The spin of seven strongly repelling electrons on a square antiprism

The eight sites have one orbital each, and the 16 bonds are 1–2–…–8, 1–3, 1–7, 1–8, 2–4, 2–8, 3–5, 4–6, 5–7 and 6–8. The Hamiltonian is H = −t Σ hᵢⱼ + U Σ nᵢ↑nᵢ↓, where hᵢⱼ = Σσ (c†ᵢσ cⱼσ + h.c.) hops along a bond. Here t = 1, so energies are in units of t.

This finite Hubbard model holds seven electrons, and E(S) is its lowest energy with total spin S. Which spin does the ground state have at large U, and from which U on can that be proved?

Each U that suffices for the proof is rounded up, as are bounds marked ≤. Ratios come from the printed numbers.

The one-electron levels are −4, −1.414214 (twice), 0, 1.414214 (twice) and 2 (twice). The fully polarized state fills the lowest seven, for an energy of −2.0000 at any U. There is one hole, and the product of the matrix elements −t is negative around the loop through sites 1, 2 and 3, so Nagaoka's sign condition fails. Let T be the hopping, P project on states with no doubly occupied site, and Q = 1 − P. At U = ∞ only PTP is left.

S | multiplets in P | in Q | lowest of T | lowest of PTP
1/2 | 112 | 2240 | −13.6569 | −3.1407
3/2 | 112 | 1232 | −10.8284 | −2.8780
5/2 | 48 | 168 | −8.0000 | −2.7321
7/2 | 8 | 0 | −2.0000 | −2.0000

The doublet wins at U = ∞, and since that state feels no repulsion, its energy E* ≈ −3.1407 is an upper bound at every U. For another spin, let γ be the height of PTP above E*, and κ the depth of T below E*, so that Q(H − E*)Q ≥ U − κ. With B = QTP, the Schur complement shows that this spin lies above E* once U > κ + ‖B(PTP − E*)⁻¹B†‖, and more crudely once U > κ + ‖B‖²/γ. For S = 3/2 the crude value is about 7.6877 + 24.83/0.2627. Keeping all of QHQ gives the exact U at which the spin passes E*. Each value is rounded up and verified (2.2 s in all), and covers every larger U. S = 7/2 has no states in Q, and stays above E*.

S | κ | γ | ‖B‖² | U that suffices: crude | with the resolvent | with all of QHQ
3/2 | 7.6877 | 0.2627 | 24.83 | 103 | 101 | 92.8
5/2 | 4.8593 | 0.4086 | 15.84 | 43.7 | 43.5 | 37.7

So the ground state is a doublet for every U ≥ 92.8. The crude test asks for 1.11 times that, and the resolvent for 1.09 times. The doublet's own energy is lower at finite U, and an upper bound found at one U holds for all smaller U. Using it in place of E* extends the proof a step at a time.

from U | E(1/2) ≤ | first other spin to reach it | proved down to U
92.8 | −3.4513 | 3/2 | 42.3
42.3 | −3.8181 | 3/2 | 25.6
25.6 | −4.2516 | 3/2 | 17.3
17.3 | −4.7692 | 3/2 | 12.3
12.3 | −5.4036 | 3/2 | 8.89
8.89 | −6.2134 | 3/2 | 6.29
6.29 | −7.3085 | 3/2 | 4.08
4.08 | −8.8432 | 3/2 | 1.99

Together these prove S = 1/2 for all U ≥ 1.99, where we stop. Uncertified values of E(S) − E*, for the spins that depend on U, are:

U | S = 1/2 | S = 3/2 | S = 5/2
2 | −7.828 | −5.693 | −3.498
5 | −4.980 | −3.652 | −2.083
10 | −2.754 | −2.015 | −1.013
20 | −1.414 | −0.930 | −0.341
50 | −0.574 | −0.223 | 0.099
100 | −0.288 | 0.019 | 0.252
200 | −0.145 | 0.141 | 0.330

Other electron numbers N < 8 go the same way.

N | E* | other S | κ | γ | ‖B‖² | U with the resolvent | with all of QHQ
2 | −7.0064 (S = 0) | 1 | −1.5922 | 1.5922 | 0.00 | 0 | 0
3 | −7.4492 (S = 1/2) | 3/2 | −0.6208 | 0.6208 | 0.00 | 0 | 0
4 | −7.7007 (S = 1) | 0 | 3.1277 | 0.4335 | 27.34 | 49 | 41.6
4 | the same | 2 | −0.8723 | 0.8723 | 0.00 | 0 | 0
5 | −6.9684 (S = 1/2) | 3/2 | 3.8600 | 0.0697 | 19.42 | 261 | 255
5 | the same | 5/2 | −1.5542 | 1.5542 | 0.00 | 0 | 0
6 | −5.9298 (S = 0) | 1 | 6.3128 | 0.4471 | 27.37 | 64.2 | 56.1
6 | the same | 2 | 3.4844 | 1.0916 | 17.70 | 18.7 | 13.7
6 | the same | 3 | −1.9298 | 1.9298 | 0.00 | 0 | 0